Effective mass along ∇x from the ground state's density, in a hexagonal lattice with space group P6̄m2

In the infinite continuum, H = −∇² + (∇²√ρ)/√ρ has ground state √ρ, where

ρ = 1 − 0.15 C₁ − 0.25 C₂
C₁ = cos z
C₂ = [sin x − sin y − sin(x − y)] cos z

The coordinates are the phases of the reciprocal basis vectors, in which ∇² = ∂x² + ∂x∂y + ∂y² + 0.5∂z². For small k along ∇x the lowest band is φ|k|². Bound φ = m/m*, which is also a mean-field condensate's superfluid fraction at this density.

Bounds are rounded outwards (lower ones down, upper ones up). Percentages come from the printed numbers.

For periodic u, the state √ρ exp(iκ(x + u)) has energy κ²J, where J = ⟨ρ|∇(x + u)|²⟩ is a mean over the cell. The best u is exact to order κ², so φ = min J. Subdividing the cell proves 0.2 ≤ ρ ≤ 1.8, so φ ≥ 0.2. By Cauchy–Schwarz, any conserved current also gives a lower bound. A uniform one gives φ ≥ 1/⟨1/ρ⟩ ≥ 0.92. At fixed x, ρ averages to 1, so no u(x) improves on φ ≤ 1.

Any u has a residual r = ∇·ρ∇(x + u), and correcting it would lower J by exactly ⟨r (−∇·ρ∇)⁻¹ r⟩. Replacing ρ there by its extremes puts the minimum between J − R/0.2 and J − R/1.8, where R = ⟨r (−∇²)⁻¹ r⟩. These 16 waves are needed, with −∇²f = tf:

wave | t | mean square
f₁ = cos x cos z | 1.5 | 1/4
f₂ = cos y cos z + cos(x − y) cos z | 1.5 | 1/2
f₃ = cos x | 1 | 1/2
f₄ = sin x | 1 | 1/2
f₅ = cos y + cos(x − y) | 1 | 1
f₆ = sin y + sin(x − y) | 1 | 1
f₇ = sin(2x − y) + sin(x + y) | 3 | 1
f₈ = cos x cos 2z | 3 | 1/4
f₉ = sin x cos 2z | 3 | 1/4
f₁₀ = cos y cos 2z + cos(x − y) cos 2z | 3 | 1/2
f₁₁ = sin y cos 2z + sin(x − y) cos 2z | 3 | 1/2
f₁₂ = sin 2x | 4 | 1/2
f₁₃ = sin 2y + sin(2x − 2y) | 4 | 1
f₁₄ = sin(2x − y) cos 2z + sin(x + y) cos 2z | 5 | 1/2
f₁₅ = sin 2x cos 2z | 6 | 1/4
f₁₆ = sin 2y cos 2z + sin(2x − 2y) cos 2z | 6 | 1/2

∇x·∇C₁ = 0 and ∇x·∇C₂ = f₁ − 0.5 f₂. So u = 0 has r = −0.25 f₁ + 0.125 f₂ and R = 0.25²×(1/4)/1.5 + 0.125²×(1/2)/1.5 ≈ 0.01563, giving 0.921 ≤ φ ≤ 0.992. Next vary u in f₁ and f₂.

−∇·(C₁∇f₁) = (1/2) f₃ + f₈
−∇·(C₂∇f₁) = (1/8) f₆ − (3/8) f₇ + (3/8) f₁₁ + (1/2) f₁₂ − (5/8) f₁₄ + (3/4) f₁₅
−∇·(C₁∇f₂) = (1/2) f₅ + f₁₀
−∇·(C₂∇f₂) = −(1/4) f₄ + (1/8) f₆ + (3/8) f₇ − (3/4) f₉ + (3/8) f₁₁ − (1/2) f₁₃ + (5/8) f₁₄ − (3/4) f₁₆

With coefficients c₁ and c₂, J = 1 + 0.125 c₁ − 0.125 c₂ + 0.375 c₁² + 0.75 c₂². Near its minimum, u = −0.17 f₁ + 0.08 f₂ has J ≈ 0.98439 and
r = 0.005 f₁ + 0.005 f₂ − 0.01275 f₃ − 0.005 f₄ + 0.006 f₅ − 0.0028125 f₆ + 0.0234375 f₇ − 0.0255 f₈ − 0.015 f₉ + 0.012 f₁₀ − 0.0084375 f₁₁ − 0.02125 f₁₂ − 0.01 f₁₃ + 0.0390625 f₁₄ − 0.031875 f₁₅ − 0.015 f₁₆.
Then R ≈ 0.000737 (its largest parts being 25% from f₇, 21% from f₁₄ and 11% from f₃), so 0.9807 ≤ φ ≤ 0.9840. The best u has the symmetry of ∇x·∇ρ, and all such waves up to a cutoff give:

symmetrized waves in u | J ≤ | φ ≥ | φ ≤ | width/(1 − φ) | time
9 with t ≤ 1.5 | 0.9843 | 0.9812 | 0.9840 | 17% | 1 ms
24 with t ≤ 4 | 0.9839 | 0.9825 | 0.9837 | 7.3% | 1 ms
55 with t ≤ 7.5 | 0.983527 | 0.983442 | 0.983517 | 0.45% | 6 ms
125 with t ≤ 14 | 0.9835039 | 0.9834951 | 0.9835030 | 0.048% | 3 ms
284 with t ≤ 25.5 | 0.98350121 | 0.98350083 | 0.98350117 | 0.0021% | 15 ms

So 1.01677560 ≤ m*/m ≤ 1.01677596. Second order in ρ − 1 gives 1 − 0.01563, which is provably too high, by about 5.3% of 1 − φ. Along ∇z, φ lies in [0.9716, 0.9717], so that direction is heavier.

Changing the modulation gives:

ρ | second order | certified φ
1 − 0.075 C₁ − 0.125 C₂ | 0.9961 | [0.9960, 0.9961]
1 − 0.25 C₂ | 0.9844 | [0.9837, 0.9838]
1 − 0.15 C₁ | 1 | 1